An acceptor in a cubic valence band

The Luttinger parameters are γ₁ = 1, γ₂ = 0.2 and γ₃ = 0.1. With spin-3/2 matrices J, in effective atomic units, H = 0.75p² − 0.2Σ_a p_a²J_a² − 0.1Σ_(a<b) p_ap_b(J_aJ_b + J_bJ_a) − 1/r. Enclose E, the lowest level with F_z = L_z + J_z ≡ 1/2 mod 4 and odd parity, in the 3D continuum.

Bounds, including intermediate ones, are rounded outwards (lower ones down, upper ones up); even an exact value may get a small safety margin. Gaps and percentages come from the printed numbers.

The bands' inverse masses are 0.6 and 1.4 along [001], and 0.8 and 1.2 along [111]. The kinetic energy is ½p·Gp for a 12×12 matrix G, whose symmetric choice has eigenvalues 0.4228 (×4), 0.9 (×2), 1.277 (×4) and 1.7 (×2). The momenta commute, so 0.2iε_abc J_c can be added to G_ab for free, which makes them 0.6 (×6), 1 (×4) and 2.2 (×2).

The kinetic energy is at least 0.2995p², and the sector's lowest Coulomb level has n = 2, so E ≥ −1/(2·0.599·2²) ≥ −0.2087. From above, the trial function r e^(−λr) with nℓ, m, spin = 2p, 1, −1/2 has ⟨H⟩ = 0.46λ² − 0.5λ, and λ = 0.54 gives E ≤ −0.1358.

To prove E ≥ ε, show that H − ε has no negative eigenvalue. For a share t of the kinetic energy, write H − ε = [t(p² + λ²)/2 − 1/r] + W. The bracket is diagonal in the Sturmians, which are Coulomb functions with the common exponent λ and ⟨1/r⟩ = 1. Its entries are tλn − 1, with n = radial nodes + ℓ + 1, so only the first few are negative. W is a sum of squares ‖Xψ‖². Projecting each Xψ on a few Sturmians can only lower it, and leaves a finite matrix (Bazley–Fox).

Now every square is projected on n ≤ N + 1 and ℓ ≤ max ℓ + 1. The upper bound is Rayleigh–Ritz's on n ≤ N, with its own λ, and both are checked in interval arithmetic.
N | max ℓ | functions | λ | t | lower | upper | gap/binding | seconds, given λ
2 | 1 | 3 | 0.75 | 0.59 | −0.1759 | −0.1625 | 0.079 | 0.08
3 | 2 | 6 | 0.75 | 0.59 | −0.1727 | −0.1625 | 0.060 | 0.09
4 | 3 | 16 | 1 | 0.34 | −0.17020 | −0.16921 | 0.0058 | 0.1
6 | 5 | 47 | 1.2 | 0.23 | −0.169723 | −0.169608 | 6.8e-4 | 0.1
8 | 6 | 89 | 1.2 | 0.23 | −0.169663 | −0.1696335 | 1.7e-4 | 0.1
11 | 7 | 212 | 1.5 | 0.15 | −0.1696444 | −0.16963962 | 2.8e-5 | 0.2
15 | 8 | 356 | 1.5 | 0.15 | −0.16964091 | −0.16964013 | 4.6e-6 | 0.5
19 | 9 | 690 | 2 | 0.084 | −0.16964039 | −0.16964026 | 7.7e-7 | 2
The binding energy obeys 0.16964026 ≤ −E ≤ 0.16964039, and relative gaps use its lower end. The earlier lower bound falls short of the best upper one by 23% (G's least eigenvalue).

At N = 11 and ε = −0.1696444, W = ½p·(G − 0.15)p + 0.0008944.

Keeping only the lowest angular momenta, at N = 11 and the same λ, with t searched afresh:
max ℓ | its weight in ψ at N = 19 (uncertified) | lower | upper
1 | 0.9780 | −0.1769 | −0.1625
3 | 0.0216 | −0.16976 | −0.16948
5 | 3.9e-4 | −0.1696465 | −0.1696362

The best Ritz function's moments (uncertified), with the first trial's in brackets, are ⟨1/r⟩ ≈ 0.339 (0.270), ⟨r⟩ ≈ 3.70 (4.63), ⟨p²⟩ ≈ 0.473 (0.292), ⟨J_z⟩ ≈ 0.179 (−0.500) and ⟨J_z²⟩ ≈ 0.917 (0.250).

Other levels, bounded the same way:
sector | level | lower | upper | level − E ≥ | ≤
F_z ≡ 3/2 mod 4, even | 1 | −0.54403 | −0.54380 | −0.37439 | −0.37415
F_z ≡ 1/2 mod 4, even | 1 | −0.54403 | −0.54380 | −0.37439 | −0.37415
F_z ≡ 3/2 mod 4, odd | 1 | −0.16965 | −0.16963 | −0.00001 | 0.00002

Varying a factor on γ₂ and γ₃:
factor | binding at least | at most
0.3 | 0.13477 | 0.13478
0.6 | 0.14720 | 0.14722
0.9 | 0.16324 | 0.16325
1 | 0.16964 | 0.16965